Barta bounds for the 6fσ level of FeH²⁶⁺ at R = 1

An electron in ℝ³ has H = −½Δ − 26/r_A − 1/r_B in atomic units, with A and B fixed 1 apart. With ξ = r_A+r_B and η = r_B−r_A, 6fσ is f(ξ)g(η), where f has 2 nodes and g has 3 nodes. We enclose its energy E without any integral.

Bounds are rounded outwards (lower ones down, upper ones up). Gaps come from the printed bounds.

For E = −2p², 2r_Ar_B(H−E) acts on fg as the sum of
X = −(ξ²−1)∂² − 2ξ∂ + p²(ξ²−1) − 27ξ and Y = −(1−η²)∂² + 2η∂ + p²(1−η²) − 25η.
X's third eigenvalue α and Y's fourth β grow with p and cancel at 6fσ, so α + β ≥ 0 at some p proves E ≥ −2p². Barta's inequality, applied between the nodes, keeps them within the ranges of Xf/f and Yg/g for trial functions with the right numbers of nodes. These ratios have poles unless Xf and Yg vanish at the nodes.

From below, take p = 2.27, t = (ξ−1)/(ξ+1) in [0,1), and f = (ξ+1)^(4.948) e^(−2.27ξ)h(t). Then Xf/f has the term (4.54×5.948 − 27)ξ ≥ 0.00392, and the rest is −27.4119 − 24.4827t − [t(1−t)²h″ + (1 − 1.184t − 8.896t²)h′]/h. Put h = (t−0.1551)(t−0.4354)exp(∫v dt) with v ≈ 0.8944 − 0.3032t, which makes Xf vanish at 0.1551 and 0.4354. That makes the rest
−19.5621 − 1.1000t + 3.4884t² − 3.1580t³ + 0.7263t⁴ − 0.0919t⁵,
whose turning and end values are −19.5621 at t = 0, −19.6673 at 0.22, −19.5470 at 0.71 and −19.6975 at 1. Adding the ξ term's 0.00392, α ≥ −19.694.
Put g = (η−0.096)(η−0.654)(η−0.936)exp(∫v dη) with v = ℓ + (η−0.096)(η−0.654)(η−0.936)(−0.151), where ℓ ≈ 3.1144 − 0.3693η + 0.0558η² has the least degree that makes Yg vanish at 0.096, 0.654 and 0.936. Then Yg/g = 5.1529 − 25η − 5.1529η² − (1−η²)(9.2702 − 2.4075η + 1.7210η² − 1.2442η³ + 0.2428η⁴ − 0.0937η⁵ + 0.0228η⁶) + 2η(3.1233 − 0.4848η + 0.3104η² − 0.151η³) − (−23.9135 − 16.2345η + 1.3526η² − 1.3533η³ + 0.906η⁴), the last bracket coming from differentiating the factor (η−0.096)(η−0.654)(η−0.936). That is
19.7962 − 0.1114η + 0.0741η² + 0.8109η³ + 0.2703η⁴ − 1.1505η⁵ + 0.2200η⁶ − 0.0937η⁷ + 0.0228η⁸,
whose turning and end values are 20.9281 at η = −1, 19.7833 at 0.19, 19.9456 at 0.81 and 19.8386 at 1. So β ≥ 19.783, α + β ≥ 0.089, and E ≥ −2(2.27)² ≥ −10.31. Here and below, coefficients are shown rounded, but each step and value uses the exact ones.

From above, take p = 2.24, and f = (ξ+1)^(5.026) e^(−2.24ξ)h(t). Then Xf/f has the term (4.48×6.026 − 27)ξ ≤ −0.00352, and the rest is −27.5425 − 25.2607t − [t(1−t)²h″ + (1 − 0.908t − 9.052t²)h′]/h. Put h = (t−0.1643)(t−0.4449)exp(∫v dt) with v ≈ 0.9938 − 0.4419t, which makes Xf vanish at 0.1643 and 0.4449. That makes the rest
−20.2021 − 0.7291t + 3.5921t² − 4.7302t³ + 1.2689t⁴ − 0.1953t⁵,
whose turning and end values are −20.2021 at t = 0, −20.2463 at 0.14, −20.1850 at 0.47 and −20.9957 at 1. Adding the ξ term's −0.00352, α ≤ −20.188.
Put g = (η−0.095)(η−0.654)(η−0.936)exp(∫v dη) with v = ℓ + (η−0.095)(η−0.654)(η−0.936)(−0.354), where ℓ ≈ 3.1052 − 0.3325η + 0.0287η² has the least degree that makes Yg vanish at 0.095, 0.654 and 0.936. Then Yg/g = 5.0176 − 25η − 5.0176η² − (1−η²)(9.1676 − 2.5172η + 3.2094η² − 2.9666η³ + 0.8175η⁴ − 0.4426η⁵ + 0.1253η⁶) + 2η(3.1257 − 0.6027η + 0.6252η² − 0.354η³) − (−24.0931 − 15.0278η + 0.3146η² − 2.5580η³ + 2.124η⁴)
= 19.9431 − 1.2035η − 0.5793η² + 4.2577η³ − 0.4401η⁴ − 2.5239η⁵ + 0.6922η⁶ − 0.4426η⁷ + 0.1253η⁸,
whose turning and end values are 19.6536 at η = −1, 19.2595 at −0.86, 20.1436 at −0.27, 19.6065 at 0.41, 19.9268 at 0.89 and 19.8288 at 1. So β ≤ 20.144, α + β ≤ −0.044, and E ≤ −2(2.24)² ≤ −10.03.

At p = 2.27, α's floor −19.694 becomes −20.95 with the node 0.1551 at 0.1451, −31.11 with the node 0.1551 at 0.1651, −36.74 with the node 0.4354 at 0.4254 and −21.08 with the node 0.4354 at 0.4454. At p = 2.27, β's floor 19.783 becomes 15.05 with the node 0.096 at 0.046, 7.32 with the node 0.096 at 0.146, −54.26 with the node 0.654 at 0.604, −84.82 with the node 0.654 at 0.704, −471.92 with the node 0.936 at 0.886, −6378.57 with the node 0.936 at 0.986 and 19.42 without the coefficient −0.151. Without (ξ+1)^(4.948), Xf/f would fall like −22.46ξ and give no bound.

Tuning p, the nodes and the polynomials in the two exponents, of the listed degrees in t and η, gives these bounds on E. It starts from a fit to the finite-difference results below. The slack is how far the floors lie under α and β at the true p.
degrees | lower | upper | gap/(−E) | slack under α, β | time
2, 3 | −10.28 | −9.98 | 2.9% | 0.07, 0.2 | 0.1 s
2, 4 | −10.25 | −10.11 | 1.4% | 0.07, 0.07 | 0.2 s
3, 5 | −10.204 | −10.166 | 0.37% | 0.003, 0.03 | 0.2 s
3, 6 | −10.197 | −10.179 | 0.18% | 0.003, 0.01 | 0.2 s
4, 7 | −10.1930 | −10.1870 | 0.059% | 0.0007, 0.005 | 0.2 s
5, 9 | −10.19123 | −10.19030 | 0.0091% | 2×10⁻⁵, 0.001 | 0.3 s
6, 11 | −10.19088 | −10.19072 | 0.0016% | 6×10⁻⁶, 0.0002 | 0.3 s

Finite differences, uncertified, give E ≈ −10.1908 and α = −β ≈ −19.86, with f vanishing at t ≈ 0.159 and 0.439 and g vanishing at η ≈ 0.097, 0.654 and 0.936.